An electron in a layer with image forces and an electric field: Temple and Lehmann bounds

In effective atomic units, H = −½ d²/dz² − 0.25/z + 0.02z acts in the 1D continuum region 0 < z < 6, with ψ = 0 on both walls. The 1/z term is the attraction to an image charge. The electric force is 0.02, towards the left wall. Enclose E, the second level.

Bounds, including intermediate ones, are rounded outwards (lower ones down, upper ones up). Gaps and percentages come from the printed numbers.

If E < ρ ≤ E₃, the third level, then (H − E)(H − ρ) ≥ 0. That gives Temple's E ≥ ⟨H⟩ − variance/(ρ − ⟨H⟩) whenever ⟨H⟩ < ρ. The term 0.02z is at least 0. Removing the wall at z = 6 lowers every level, to the Coulomb level n = 3, so E₃ ≥ −0.25²/(2·3²) ≥ −0.003473. A share 0.16 of the kinetic energy holds −0.25/z above its level n = 1, −0.03125/0.16. The other 0.84 sees the empty cavity, whose third level exceeds 1.233, so E₃ ≥ 0.84·1.233 − 0.03125/0.16 ≥ 0.8404. The tangent 0.25/z ≤ (3/32)/z² + 1/6 turns the empty cavity's Bessel order 1/2 into 1/4. That function's third positive zero exceeds 9.042, so E₃ ≥ 9.042²/72 − 1/6 ≥ 0.9688. Rounding down, take ρ = 0.96.

Put z = 6x and write ψ = f(x). On 0 < x < 1,
  Hf = [−25x f″ − (75 − 216x²)f]/(1800x).
The measure is dx, and f needs f(0) = 0 and f(1) = 0. The first four basis functions are
  f₁ = x − x²,  Hf₁ = −1/72 + (1/24)x + (3/25)x² − (3/25)x³
  f₂ = x² − x³,  Hf₂ = −1/36 + (1/24)x + (1/24)x² + (3/25)x³ − (3/25)x⁴
  f₃ = x³ − x⁴,  Hf₃ = −(1/12)x + (1/8)x² + (1/24)x³ + (3/25)x⁴ − (3/25)x⁵
  f₄ = x⁴ − x⁵,  Hf₄ = −(1/6)x² + (17/72)x³ + (1/24)x⁴ + (3/25)x⁵ − (3/25)x⁶
i, j | ⟨fᵢ, fⱼ⟩ | ⟨fᵢ, Hfⱼ⟩ | ⟨Hfᵢ, Hfⱼ⟩
1, 1 | 1/30 | 341/108000 | 62627/113400000
1, 2 | 1/60 | 391/189000 | 58561/90720000
2, 2 | 1/105 | 283/151200 | 14089/15120000
1, 3 | 1/105 | 71/50400 | 493/840000
2, 3 | 1/168 | 37/25200 | 138473/151200000
3, 3 | 1/252 | 643/504000 | 219173/207900000
1, 4 | 1/168 | 19/18900 | 246619/453600000
2, 4 | 1/252 | 247/216000 | 2243701/2494800000
3, 4 | 1/360 | 8891/8316000 | 1240517/1108800000
4, 4 | 1/495 | 47297/49896000 | 70333/56160000

The 2×2 secular equation 2520000ε² − 1492400ε + 103501 = 0 has roots 0.080218 and 0.51201 (rounded up), so E ≤ 0.51201. Lehmann's vector, which maximizes the Temple bound, is near
  f = 4f₁ − 9f₂ = 4x − 13x² + 9x³,
  Hf = 7/36 − (5/24)x + (21/200)x² − (39/25)x³ + (27/25)x⁴,
with ⟨H⟩ = 40199/79200 ≈ 0.5076 and variance 0.1035. Subtracting 0.1035/0.4524 ≈ 0.2288 gives E ≥ 0.278.
The 3×3 secular equation ε³ − 1.88139ε² + 0.789600ε − 0.0517022 ≈ 0 has roots 0.080125, 0.49337 and 1.3079 (rounded up), so E ≤ 0.49337. Lehmann's vector is near
  f = 3f₁ − 8f₂ + 3f₃ = 3x − 11x² + 11x³ − 3x⁴,
  Hf = 13/72 − (11/24)x + (241/600)x² − (239/200)x³ + (33/25)x⁴ − (9/25)x⁵,
with ⟨H⟩ = 23083/46800 ≈ 0.493 and variance 0.07058. Subtracting 0.07058/0.467 ≈ 0.151 gives E ≥ 0.342.
The 4×4 secular equation ε⁴ − 4.462222ε³ + 5.574822ε² − 2.022229ε + 0.1284282 ≈ 0 has roots 0.080071, 0.47739, 1.2802 and 2.6247 (rounded up), so E ≤ 0.47739. Lehmann's vector is near
  f = 6f₁ − 3f₂ − 34f₃ + 26f₄ = 6x − 9x² − 31x³ + 60x⁴ − 26x⁵,
  Hf = (71/24)x − (4793/600)x² + (1639/450)x³ − (791/300)x⁴ + (36/5)x⁵ − (78/25)x⁶,
with ⟨H⟩ ≈ 0.48064 and variance 0.003467. Subtracting 0.003467/0.4794 ≈ 0.00723 gives E ≥ 0.47341.

More polynomials close the gap, which is given relative to Δ = E₃ − E ≈ 0.670:
functions | Ritz upper | Temple with Ritz's vector | Lehmann lower | gap/Δ | seconds
2 | 0.52 | 0.27 | 0.28 | 0.36 | 0.002
3 | 0.50 | 0.34 | 0.34 | 0.24 | 0.004
4 | 0.4774 | 0.4627 | 0.4734 | 0.0060 | 0.004
5 | 0.47653 | 0.47462 | 0.47582 | 0.0011 | 0.005
7 | 0.47645846 | 0.47645597 | 0.47645757 | 1.3e-6 | 0.008
9 | 0.47645841942 | 0.47645841871 | 0.47645841920 | 3.3e-10 | 0.01

The lower bound that each floor gives, with four functions (the last is min Hψ/ψ for a polynomial with two nodes):
floor | ρ | Lehmann
free atom | −0.003473 | no bound
shared kinetic energy | 0.8404 | 0.47130
inverse-square tangent | 0.9688 | 0.47361
local energy | 1.146 | 0.47550
At ρ = 0.96, raising the lower bound from 0.4734 to 0.47645841920 closes 76% of the 4-function gap.

Local-energy bounds on the same level as the outer wall moves:
outer wall's z | lower | upper
4.2 | 0.97262 | 0.97263
5.4 | 0.58427 | 0.58428
6 | 0.47645 | 0.47646
7.8 | 0.30218 | 0.30219